Cutting planes from counting electrons and coupling spins: 6 electrons in 6 orbitals of CoF(NH) with its Co–N bond stretched to 3.95 Å

CoF(NH), linear at the metal, with its Co–N bond stretched from 1.63 to 3.95 Å. We keep 6 electrons in 6 localized ROHF/def2-SVP orbitals of the quintet, and freeze the other 38. Filled in the mean field: 1 = d(Co). Half filled: 2 = p(N), 3 = p′(N), 4 = dπ(Co), 5 = d′(Co). Empty: 6 = s(Co).

H = Σ h_pq E_pq + ½ Σ (pq|rs)(E_pq E_rs − δ_qr E_ps), where E_pq = a_p†a_q + b_p†b_q, and a and b annihilate up and down electrons. Our bounds are for this finite model, defined by these rounded integrals, with h_pq = h_qp, (pq|rs) = (qp|rs) = (rs|pq) and all others zero. All energies are in millihartree.
h11 = −3023, h22 = −1685, h33 = −1685, h44 = −3203, h55 = −3067, h66 = −1722, h15 = −78, h16 = −445, h56 = 171
(11|11) = 807, (11|22) = 131, (11|33) = 131, (11|44) = 833, (11|55) = 783, (11|66) = 408, (22|22) = 693, (22|33) = 624, (22|44) = 133, (22|55) = 131, (22|66) = 136, (33|33) = 693, (33|44) = 133, (33|55) = 131, (33|66) = 136, (44|44) = 940, (44|55) = 844, (44|66) = 422, (55|55) = 912, (55|66) = 415, (66|66) = 307
(14|14) = 18, (15|15) = 37, (16|16) = 49, (23|23) = 35, (45|45) = 40, (46|46) = 9, (56|56) = 18
(11|15) = 26, (11|16) = 146, (11|56) = −55, (22|16) = 3, (22|56) = −1, (33|16) = 3, (33|56) = −1, (44|15) = 26, (44|16) = 158, (44|34) = −1, (44|56) = −63, (55|15) = 26, (55|16) = 141, (55|34) = −1, (55|56) = −67, (66|15) = 3, (66|16) = 43, (66|56) = −19
(14|45) = 2, (14|46) = 4, (15|16) = 1, (15|56) = 7, (16|56) = −17, (45|46) = −6

How far can a lower bound on the energy E of the lowest quintet be raised by linear inequalities that can be derived by hand, with no new matrix conditions? The variational 2-RDM (two-electron reduced density matrix) lower bound, or bootstrap, is a semidefinite program. Its unknowns are the one- and two-body moments (expectation values), and it minimizes ⟨H⟩ under conditions that the true state meets. The moments that it finds, the minimizer, need not be those of any state. They can be taken real, and averaged over spin rotations and the changes of orbitals' signs that leave H unchanged. For an open shell, averaging over rotations makes the program smaller but the bound weaker. We start with the sum rules ⟨N⟩ = 6, ⟨E_pq N⟩ = 6⟨E_pq⟩ and ⟨S²⟩ = 6, and with ⟨O†O⟩ ≥ 0 for every O that removes two electrons (the P condition), adds two (Q) or moves one (G). At each step we try several further conditions, and keep the cheapest that gains at least half as much as the best.

For orbital 1, say, n1 = E11, m1 = 2 − n1, q1 = n1 − 1, S1 is its spin, and z1, s1 and d1 project on zero, single and double occupation. A configuration lists the number of electrons in each orbital. The upper bound comes from a truncated configuration-interaction (CI) trial state, here CI in the configurations 211110, 111111, 011112 and 111120, at −9263.513. Its main configurations, with their weights rounded down, are 211110 96.6%, 111111 1.8%, 011112 1.1%, 111120 0.33%. We build several such states with the help of full CI, which is affordable here, and pick one with a small error. Full CI also guides the search, by showing how much is left to gain. Numbers are computed in floating point unless they are called proved. Proved bounds are rounded outwards. Unproved energies and gains can be off by 1 in their last digit, as we round them so that they add up. Working uses the printed numbers, an expectation value given without working uses the unrounded moments, and a 0 may be a small number rounded.

Step 1. P, Q and G give −9277.816, which leaves a gap of 14.303. We show a few of the moments, rounded, in units of 10⁻³. We mostly pick ones that differ a lot from the trial state's, or that a test below depends on.
moment | meaning | trial state | minimizer
m1 | holes in d(Co) | 45 | 264
q2 | excess electrons in p(N) | 0 | 69
q3 | excess electrons in p′(N) | 0 | 78
m1q4 | holes in d(Co) times excess electrons in dπ(Co) | 0 | 146
q2q3 | excess electrons in p(N) times excess electrons in p′(N) | 0 | −58
S1·S2 | spin correlation of d(Co) and p(N) | 5 | 62
E61E65 | electrons from d(Co) to s(Co) and from d′(Co) to s(Co) | 6 | 50
Against the trial state, the minimizer changes the terms of H that move no electrons by −11.27. Among the others, it saves most on moving two electrons from d(Co) and d′(Co) to s(Co) (−1.50), then an electron from d′(Co) to s(Co) (−0.86).

To find the numbered tests, we scan thousands of simple inequalities at the minimizer, and pick a few that it breaks, favouring short ones with a large estimated gain.

(1) X = q2 + q3, the electrons in p(N) and p′(N) less 2, takes integer values, so X² ≥ X.
⟨X⟩ = ⟨q2 + q3⟩ = 69 + 78 = 147
⟨X²⟩ = ⟨2 − s2 − s3 + 2 q2q3⟩ = 2000 − 931 − 922 + 2(−58) = 31
⟨½X(X − 1)⟩ = ½(31) − ½(147) = −58, which is impossible. The trial state gives 0.

(2) An odd number of electrons in d(Co) and s(Co) leaves a net spin. With Y = m1 + 2 q2 + 2 q3 − n6 − 1 and T = S1 + S6, Y + 2Tz is odd, so its square is at least 1, and averaging over rotations gives 3Y² + 4T² ≥ 3.
⟨Y²⟩ = ⟨9 − m1 − 4 q2 − 4 q3 + 3 n6 + 2 z1 − 4 s2 − 4 s3 + 2 d6 + 4 m1q2 + 4 m1q3 − 2 m1n6 + 8 q2q3 − 4 q2n6 − 4 q3n6⟩ = 9000 − 264 − 4(69) − 4(78) + 3(47) + 2(15) − 4(931) − 4(922) + 2(19) + 4(12) + 4(17) − 2(91) + 8(−58) − 4(0) − 4(−16) = 479
⟨T²⟩ = ⟨¾ s1 + ¾ s6 + 2 S1·S6⟩ = ¾(234) + ¾(10) + 2(0) = 183
⟨3Y² + 4T² − 3⟩ = 3(479) + 4(183) − 3000 = −831, which is impossible. The trial state gives 82.

(3) Let F be the part of H on d(Co), p(N) and dπ(Co), with the mean field of electrons outside (1 in orbital 3, 1 in orbital 5), which makes h11 = −2127.5, h22 = −947.5, h44 = −2246, h12 = 0, h14 = 0 and h24 = 0.
Diagonalizing it for each number of electrons and spin that can occur there, and rounding down to eighths, shows that F is at least: (0, 0) 0, (1, ½) −2246, (2, 0) −3555.125, (2, 1) −3558.5, (3, ½) −4242, (3, 3/2) −4242, (4, 0) −4598.5, (4, 1) −4598.5, (5, ½) −4458, (6, 0) −3850.
With X = n1 + n2 + n4 − 4, it follows that F ≥ L = −4600.5 − 193 X + 164 X². This is a subsystem constraint.
As plain numbers, the minimizer has ⟨F⟩ = −4562.97, ⟨X⟩ = −0.1344 and ⟨X²⟩ = 0.1347, so ⟨F − L⟩ = −4562.97 + 4600.5 + 193(−0.1344) − 164(0.1347) = −10.5, which is impossible. The trial state gives 7.63. Mixing in 10.5/18.13 ≈ 58% of the trial state would repair it, so alone it can close at most that much of the gap.

A triangle inequality says that the probabilities of an occupation pattern on three spin orbitals and of its opposite have a nonnegative sum.
A condition's cost is its number of Lagrange multipliers: one for an equation or inequality, and r(r + 1)/2 for each spin block with r rows, which makes 2034 for P, Q and G. Its gain is the rise in the bound when we add it and solve again.
condition | cost | gain
(1) alone | 1 | 4.103
(2) alone | 1 | 1.441
(3) alone | 1 | 0.066
(1), (2) and (3) | 3 | 4.196
(1) for every choice of orbitals | 15 | 4.591
all triangle inequalities | 440 | 0.887
We keep (1) alone, and the gap falls to 10.200.

Step 2. The unit is now 10⁻⁴.
moment | meaning | trial state | minimizer
m1 | holes in d(Co) | 448 | 1664
m1q4 | holes in d(Co) times excess electrons in dπ(Co) | 0 | 747
S1·S2 | spin correlation of d(Co) and p(N) | 54 | 398
E61² | a pair from d(Co) to s(Co) | −2093 | −3650
E65² | a pair from d′(Co) to s(Co) | 0 | −150

(4) X = m1 + q2 + q3 − q4 takes integer values, so X² ≥ X.
⟨X⟩ = ⟨m1 + q2 + q3 − q4⟩ = 1664 + 33 + 154 − 236 = 1615
⟨X²⟩ = ⟨3 + m1 + 2 z1 − s2 − s3 − s4 + 2 m1q2 + 2 m1q3 − 2 m1q4 + 2 q2q3 − 2 q2q4 − 2 q3q4⟩ = 30000 + 1664 + 2(368) − 9967 − 9846 − 9728 + 2(−73) + 2(−436) − 2(747) + 2(0) − 2(−35) − 2(−150) = 717
⟨½X(X − 1)⟩ = ½(717) − ½(1615) = −449, which is impossible. The trial state gives 113. So alone it can close at most 449/562 ≈ 80% of the gap.

(5) Let F be the part of H on d(Co), dπ(Co) and s(Co), with the mean field of electrons outside (1 in orbital 2, 1 in orbital 3, 1 in orbital 5), which makes h11 = −1996.5, h44 = −2113, h66 = −1044, h14 = 0, h16 = −301.5 and h46 = 0.
Diagonalizing it for each number of electrons and spin that can occur there shows that F is at least: (0, 0) 0, (1, ½) −2113, (2, 0) −3296.625, (2, 1) −3331.625, (3, ½) −3656.375, (3, 3/2) −3566.5, (4, 0) −3539.5, (4, 1) −3544.375, (5, ½) −3067.125, (6, 0) −1753.
With X = n1 + n4 + n6 − 3 and T = S1 + S4 + S6, it follows that F ≥ L = −3666.875 − 106 X + 200 X² + 14 T².
As plain numbers, the minimizer has ⟨F⟩ = −3657.25, ⟨X⟩ = −0.0258, ⟨X²⟩ = 0.0339 and ⟨T²⟩ = 0.7921, so ⟨F − L⟩ = −3657.25 + 3666.875 + 106(−0.0258) − 200(0.0339) − 14(0.7921) ≈ −10.98, which is impossible. The trial state gives 0.62.

(6) An orbital that is empty or doubly occupied acts as a spin ½ (Anderson's pseudospin), which adding a pair flips. W = ¼[(n5 − 1)(n6 − 1) + (E56² + E65²)] is a product of the pseudospins of d′(Co) and s(Co). It is ¼ or −¾ if neither is singly occupied, and otherwise 0. So W ≥ −¾(1 − s5).
⟨¾(1 − s5) + W⟩ = ⟨¾ − ¼ q5 − ¾ s5 + ¼ q5n6 + ½ E65²⟩ = 7500 − ¼(70) − ¾(9914) + ¼(−83) + ½(−150) ≈ −49, which is impossible. The trial state gives 16.6. So alone it can close at most 49/65.6 ≈ 75% of the gap.

condition | cost | gain
(4) alone | 1 | 1.769
(5) alone | 1 | 1.328
(6) alone | 1 | 0.142
(2) alone | 1 | 0.000
(6) for every choice of orbitals | 30 | 0.211
all triangle inequalities | 440 | 2.347
The last addition has cut the gain of (2) from 1.441 to 0.000. We keep (4) alone, and the gap falls to 8.431.

Step 3.
moment | meaning | trial state | minimizer
m1 | holes in d(Co) | 448 | 1503
z1 | d(Co) empty | 113 | 365
m1n6 | holes in d(Co) times electrons in s(Co) | 641 | 1964
S1·S2 | spin correlation of d(Co) and p(N) | 54 | 340
E61 | an electron from d(Co) to s(Co) | −1149 | −1356

(7) The spin of p(N) can couple to d(Co) only while that holds one electron, and S1·S2 is −¾ in a singlet and ¼ in a triplet. So S1·S2 ≤ ¼ s1.
⟨¼ s1 − S1·S2⟩ = ¼(773) − 340 ≈ −147, which is impossible. The trial state gives 1.1.

(8) X = m1 − q5 − n6, or 3 less the electrons in d(Co), d′(Co) and s(Co), takes integer values, so X² ≥ X.
⟨X⟩ = ⟨m1 − q5 − n6⟩ = 1503 − (−28) − 1136 = 395
⟨X²⟩ = ⟨1 + m1 + n6 + 2 z1 − s5 + 2 d6 − 2 m1q5 − 2 m1n6 + 2 q5n6⟩ = 10000 + 1503 + 1136 + 2(365) − 9788 + 2(399) − 2(174) − 2(1964) + 2(6) = 115
⟨½X(X − 1)⟩ = ½(115) − ½(395) = −140, which is impossible. The trial state gives 0.

(9) While d(Co) holds one electron, the other orbitals have spin 3/2 or 5/2, to make 2 in all. Then S1·S = ½(S² + S1² − (S − S1)²) is 3/2 or −1. So S1·S ≤ (3/2) s1.
⟨S1·S⟩ = ⟨¾ s1 + S1·S2 + S1·S3 + S1·S4 + S1·S5 + S1·S6⟩ = ¾(773) + 340 + 320 + 210 + 216 + (−174) ≈ 1492
⟨(3/2) s1 − S1·S⟩ = (3/2)(773) − 1492 = −332.5, which is impossible. The trial state gives 6.8.

condition | cost | gain
(7) alone | 1 | 0.003
(8) alone | 1 | 0.420
(9) alone | 1 | 0.010
(5) alone | 1 | 0.223
(7), (8) and (9) | 3 | 0.436
(9) for every choice of orbitals | 6 | 0.011
(8) for every choice of orbitals | 20 | 0.420
(7) for every choice of orbitals | 30 | 0.022
all triangle inequalities | 440 | 1.307
We keep all triangle inequalities, and the gap falls to 7.124.

Step 4.
moment | meaning | trial state | minimizer
m1 | holes in d(Co) | 448 | 1372
n6 | electrons in s(Co) | 415 | 1029
m1n6 | holes in d(Co) times electrons in s(Co) | 641 | 1772
S1·S5 | spin correlation of d(Co) and d′(Co) | 39 | 204
E61 | an electron from d(Co) to s(Co) | −1149 | −1382
Against the trial state, the minimizer changes the terms of H that move no electrons by +10.78. Among the others, it saves most on moving an electron from d(Co) to s(Co) (−6.10), then a pair from d(Co) to s(Co) (−5.71), then two electrons from d(Co) and d′(Co) to s(Co) (−2.60).

(10) X = m1 − n6, or 2 less the electrons in d(Co) and s(Co), takes integer values, so X² ≥ X.
⟨X⟩ = ⟨m1 − n6⟩ = 1372 − 1029 = 343
⟨X²⟩ = ⟨m1 + n6 + 2 z1 + 2 d6 − 2 m1n6⟩ = 1372 + 1029 + 2(372) + 2(351) − 2(1772) = 303
⟨½X(X − 1)⟩ = ½(303) − ½(343) = −20, which is impossible. The trial state gives 0.

(11) The spin of d′(Co) can couple to d(Co) only while that holds one electron. So S1·S5 ≤ ¼ s1.
⟨¼ s1 − S1·S5⟩ = ¼(629) − 204 ≈ −47, which is impossible. The trial state gives 16. So alone it can close at most 47/63 ≈ 75% of the gap.

condition | cost | gain
(10) alone | 1 | 0.018
(11) alone | 1 | 0.042
(8) alone | 1 | 0.334
(7), (8) and (9) | 3 | 0.344
(10) for every choice of orbitals | 15 | 0.018
(11) for every choice of orbitals | 30 | 0.067
We keep (8) alone, and the gap falls to 6.790.

Step 5.
moment | meaning | trial state | minimizer
m1 | holes in d(Co) | 448 | 1303
n6 | electrons in s(Co) | 415 | 1013
S1·S4 | spin correlation of d(Co) and dπ(Co) | 50 | 200
E61² | a pair from d(Co) to s(Co) | −2093 | −3275
E65² | a pair from d′(Co) to s(Co) | 0 | −102

(12) The spin of dπ(Co) can couple to d(Co) only while that holds one electron. So S1·S4 ≤ ¼ s1.
⟨¼ s1 − S1·S4⟩ = ¼(601) − 200 ≈ −50, which is impossible. The trial state gives 5.

(13) W = ¼[(n5 − 1)(n6 − 1) − (E56² + E65²)] is a product of the pseudospins of d′(Co) and s(Co). It is ¼ or −¾ if neither is singly occupied, and otherwise 0. So W ≤ ¼(1 − s5).
⟨¼(1 − s5) − W⟩ = ⟨¼ + ¼ q5 − ¼ s5 − ¼ q5n6 + ½ E65²⟩ = 2500 + ¼(8) − ¼(9854) − ¼(65) + ½(−102) = −28.75, which is impossible. The trial state gives 16.6. So alone it can close at most 28.75/45.35 ≈ 63% of the gap.

condition | cost | gain
(12) alone | 1 | 0.032
(13) alone | 1 | 0.027
(11) alone | 1 | 0.037
(12) and (13) | 2 | 0.045
(12) for every choice of orbitals | 30 | 0.092
(13) for every choice of orbitals | 30 | 0.027
(11) for every choice of orbitals | 30 | 0.092
We keep (12) for every choice of orbitals, and the gap falls to 6.698.

Erdahl's T1 condition is ⟨O†O + OO†⟩ ≥ 0 for any sum O of products of three annihilators. The three-body terms cancel. T2 is like T1, but for products of a creator followed by two annihilators. T2′ extends T2 by letting each of its two squares add its own single annihilators, on any of the same orbitals, to O.
These five additions cost 473, and close 53% of the gap. Leaving out each addition in turn would lose 0.976, 0.854, 1.246, 0.359 and 0.092. For comparison, P, Q and G would leave 11.636 with all of T1 at a cost of 2695, or 11.228 with all of T2′ at a cost of 30201. On top of all of T2′, our inequalities would still gain 9.396, so it doesn't imply them all.

For the member of the multiplet with Sz = S, which S₊ annihilates, instead of the average over rotations, P, Q and G alone would cost 5772 and leave an energy gap of 1.290.

For the conditions that we kept, the Lagrange multipliers write H as a constant plus terms with nonnegative expectation values (a sum-of-squares certificate, too long to print). Rounding them and the trial state, checking in exact arithmetic and rounding the result outwards proves −9270.212 ≤ E ≤ −9263.513.
Evaluating the certificate in the trial state shows where the remaining gap is, rounded so as to add up: 1.246 in P, 0.620 in Q, 4.263 in G, 0.517 in (4) and 0.052 in (12) for every choice of orbitals. The other conditions have under 0.001 each. Full CI gives −9264.803, so 1.290 of the gap is the trial state's own error.